Making a bootstrap see the offset charge of a Cooper-pair box with Josephson energy −8 cos φ − 0.5 cos 4φ

An island has H = 4(n − g)² + V in units of e²/2C, with V = −8 cos φ − 0.5 cos 4φ and offset charge g = 0.25. The phase has period 2π, and n = −i d/dφ counts Cooper pairs, with no cut-off. Bound the ground energy E₀.

Bounds, including those on ε and the shift, are rounded outwards (lower ones down, upper ones up). Gaps and percentages come from the printed numbers.

The charging energy is 4n² − 2n + 0.25. With u = exp(iφ), n − g has the same commutators as n, so squares alone can't prove more than the ground energy at g = 0. But charges are integers, which makes P = n(n − 1) nonnegative.

The bound that ignores the offset is min ε, where ε is the local energy of any exp F at g = 0. Take
  F = 0.93 cos φ
  ∂F = −0.93 sin φ
  ε = −1.7298 − 4.28 cos φ + 1.7298 cos 2φ − 0.5 cos 4φ
A sum of squares proves ε ≥ −4.79, so E₀ ≥ −4.79. With more harmonics,
  F = 1.13 cos φ − 0.05 cos 2φ + 0.01 cos 4φ
  ε = −2.577 − 3.028 cos φ + 1.7698 cos 2φ − 0.6328 cos 3φ + 0.16 cos 4φ + 0.1808 cos 5φ − 0.016 cos 6φ + 0.0032 cos 8φ
Now ε ≥ −4.59, so E₀ ≥ −4.59. On the charge states −1, 0, 1, 2,
  H = [6.25, −4, 0, 0; −4, 0.25, −4, 0; 0, −4, 2.25, −4; 0, 0, −4, 12.25],
and the vector (0.38, 1, 0.73, 0.18) gives E₀ ≤ −4.201.

Level L imposes ⟨O†O⟩ ≥ 0 on products of up to L of V's exponentials, or up to L − 1 and one charge, and ⟨O†PO⟩ ≥ 0 on products of up to L − 1. The duals are checked exactly. The gap is the distance to the best upper bound, relative to the shift E₀(g) − E₀(0) ≈ 0.0105.

L | free moments | lower bound without P | with P | gap | seconds
1 | 10 | −4.853 | −4.853 | 55 | 0.02
2 | 32 | −4.291 | −4.291 | 1.1 | 0.06
3 | 56 | −4.2903856 | −4.2798519 | 4.0×10⁻⁴ | 0.3
4 | 80 | −4.290385038 | −4.279847715 | 9.5×10⁻⁸ | 0.8

A trial state with |n| ≤ 30 gives E₀ ≤ −4.279847714. At g = 0, the last bound without P and a similar trial state put E₀(0) in [−4.290385038, −4.290385036], so the shift lies in [0.010537321, 0.010537324].

kept at level 3 (selected cases) | lower bound | part of the full gain
no P | −4.29039 | 0%
only ⟨P⟩ ≥ 0 | −4.29039 | 0%
⟨O†PO⟩ with up to one exponential | −4.29039 | 0%
everything | −4.27986 | 100%

The last optimum without P has ⟨n⟩ = g and ⟨n(n − 1)⟩ = 0.24, so ⟨P⟩ ≥ 0 by itself doesn't exclude it.

As the offset varies:

g | E₀, from level 3 and a trial state
0.1 | [−4.288399, −4.288381]
0.2 | [−4.2831250, −4.2831161]
0.3 | [−4.2765693, −4.2765681]
0.4 | [−4.2712382, −4.2712380]
0.5 | [−4.2691945, −4.2691943]